Relaxation of a shock in a biased exclusion process with up to 4 particles a site

A particle hops from a site with a to a neighbour with b at rate u(a)v(b) times 16/17 to the right and 1/17 to the left, where u(1…4) = 1, 1, 1, 3 and v(0…3) = 2, 2, 2, 1. Detailed balance makes minus the generator similar to a symmetric H = Σhᵢ on the infinite chain. Bound Δ, the infimum of its positive spectrum over finite changes to the empty chain, the full chain and the kink that is empty on the left and full on the right.

All bounds are rounded outwards (lower ones down, upper ones up). The percentage width comes from the printed bounds, as does the percentage after “at least”, which is rounded down.

By occupations, minus the generator has these nonzero blocks on one bond:
01 10: [[2,−2], [−32,32]]/17, eigenvalues 0, 2
02 11 20: [[2,−2,0], [−32,34,−2], [0,−32,32]]/17, eigenvalues 0, 26/17, 42/17
03 12 21 30: [[2,−2,0,0], [−32,34,−2,0], [0,−32,34,−2], [0,0,−32,32]]/17, characteristic polynomial x(x − 2)(289x² − 1156x + 1028), eigenvalues 0, (34 − 8√2)/17, 2, (34 + 8√2)/17
04 13 22 31 40: [[6,−6,0,0,0], [−16,18,−2,0,0], [0,−32,34,−2,0], [0,0,−32,33,−1], [0,0,0,−96,96]]/17, eigenvalues 0, 1.12, 1.64, 2.50, 5.74
14 23 32 41: [[6,−6,0,0], [−16,18,−2,0], [0,−32,33,−1], [0,0,−96,96]]/17, characteristic polynomial x(289x³ − 2601x² + 6116x − 4044), eigenvalues 0, 1.16, 2.11, 5.74
24 33 42: [[6,−6,0], [−16,17,−1], [0,−96,96]]/17, characteristic polynomial x(289x² − 2023x + 2118), eigenvalues 0, 1.28, 5.72
34 43: [[3,−3], [−48,48]]/17, eigenvalues 0, 3
The largest eigenvalue of any block is at most 29/5. The slowest blocks on two bonds are
3 particles: characteristic polynomial x(289x² − 1020x + 820)(289x² − 1292x + 1364)(289x² − 1734x + 2248)(289x³ − 2890x² + 8928x − 8224), eigenvalues 0, (30 − 4√5)/17, 1.69, (38 − 4√5)/17, (51 − √353)/17, …
4 particles: eigenvalues 0, 1.03, 1.57, 1.68, 1.87, …
5 particles: eigenvalues 0, 1.15, 1.61, 1.81, 2.06, …
6 particles: eigenvalues 0, 1.27, 1.43, 1.83, 2.22, …
7 particles: eigenvalues 0, 1.19, 1.68, 2.16, 2.36, …
8 particles: eigenvalues 0, 0.942, 1.51, 2.01, 2.37, …
9 particles: eigenvalues 0, 0.987, 1.66, 2.51, 3.64, …
244 334 343 424 433 442: [[6,−6,0,0,0,0], [−16,20,−3,−1,0,0], [0,−48,51,0,−3,0], [0,−96,0,102,−6,0], [0,0,−48,−16,65,−1], [0,0,0,0,−96,96]]/17, eigenvalues 0, 1.18, 2.79, 4, 5.76, …

Upper bounds. A lone particle or hole has the band w(1 − (8/17)cos k), with w = 2 or 3, so Δ ≤ 18/17. A kink's sector has exactly one zero mode, so by min–max the second level of any truncation is at least Δ. The configurations …0044…, …001344…, …0010344…, …002244…, …0014344… give [[6,−6,0,0,0], [−16,23,−2,−2,−3], [0,−32,39,0,0], [0,−32,0,42,0], [0,−48,0,0,59]]/17, whose lowest level is about 0.0207 and whose second is at most 1.18. A droplet, a few particles in the empty chain or holes in the full one, has no zero mode, so its first level counts. It is taken up to translation, at k = 0. Keeping more and more configurations:
sector of | configurations kept | Δ ≤ | seconds, including any abandoned larger truncations
…0044… | 5, 23, 226 | 1.18, 0.904, 0.85871 | 0.6
…00144… | 7, 29, 272 | 1.23, 0.983, 0.952 | 0.6
…00244… | 8, 32, 290 | 1.26, 1.16, 1.12 | 0.9
…00344… | 7, 29, 272 | 1.63, 1.10, 1.02 | 0.7
…00200… | 3, 5, 9, 15, 31 | 1.58, 1.56, 1.56, 1.56, 1.56 | 0.05
…00300… | 6, 15, 45, 120, 496 | 1.72, 1.72, 1.72, 1.72, 1.72 | 1
…00400… | 7, 22, 95, 372 | 2.51, 2.39, 2.39, 2.39 | 1
…004100… | 12, 45, 238 | 2.66, 2.53, 2.53 | 1
…44244… | 3, 5, 9, 15, 31 | 2.93, 2.78, 2.77, 2.77, 2.77 | 0.05
…44144… | 6, 15, 45, 120, 496 | 3.91, 3.58, 3.56, 3.56, 3.56 | 1
…44044… | 7, 22, 95, 372 | 4.41, 4.17, 4.09, 4.09 | 1
…440344… | 12, 45, 238 | 4.54, 4.36, 4.35 | 1

Lower bounds. Let εₘ be the least nonzero level of m consecutive terms with open ends. Terms more than 1 apart commute, so their products are ≥ 0, and ‖h‖ ≤ 29/5. Squaring the block and adding its translates, as Knabe did, then gives Δ ≥ (mεₘ − 29/5)/(m − 1), which no length below makes positive. More flexibly, a semidefinite program makes Σᵢⱼhᵢhⱼ/(m − |i − j|) − γΣhᵢ/m + Y⊗1 − 1⊗Y ≥ 0 on the block, where Y acts on the excited states of m − 1 terms, within each class of strings that they connect. Over all translates Y cancels and only distant products are missing, so H² ≥ γH and Δ ≥ γ.
m | largest matrix | εₘ ≥ | particles in it | unknowns in Y | γ | seconds
2 | 19 | 0.9421 | 8 | 30 | 0.8519 | 0.1
3 | 85 | 0.8945 | 8 | 813 | 0.85784 | 1
4 | 381 | 0.8749 | 12 | – | not run | 0.6

What mattered at m = 3. Each version of that inequality is limited by a worst block state (uncertified), whose products at distance 0, 1, … add up to about the best γ, in units of its energy. With Y = 0 it has 70, 26, 4% of its energy on successive terms, whereas Y forces equal shares.
version | % of its energy in the leading parts of h, by particles n on the bond | products by distance | γ
Y = 0 | n = 4: 58, n = 7: 20, n = 5: 13, n = 6: 9 | 1.545, −0.878, 0.0003 | 0.666
no products beyond distance 1 | n = 4: 68, n = 1: 9, n = 7: 9, n = 5: 8, the rest: 6 | 1.385, −0.531 | 0.8536
full | n = 4: 68, n = 1: 9, n = 7: 9, n = 5: 8, the rest: 6 | 1.380, −0.524, 0.002 | 0.85784

So 0.85784 ≤ Δ ≤ 0.85871, a width of 0.10% of the upper bound. The sector of …0044… therefore has a level at least 18% below the lone particle's and hole's bands.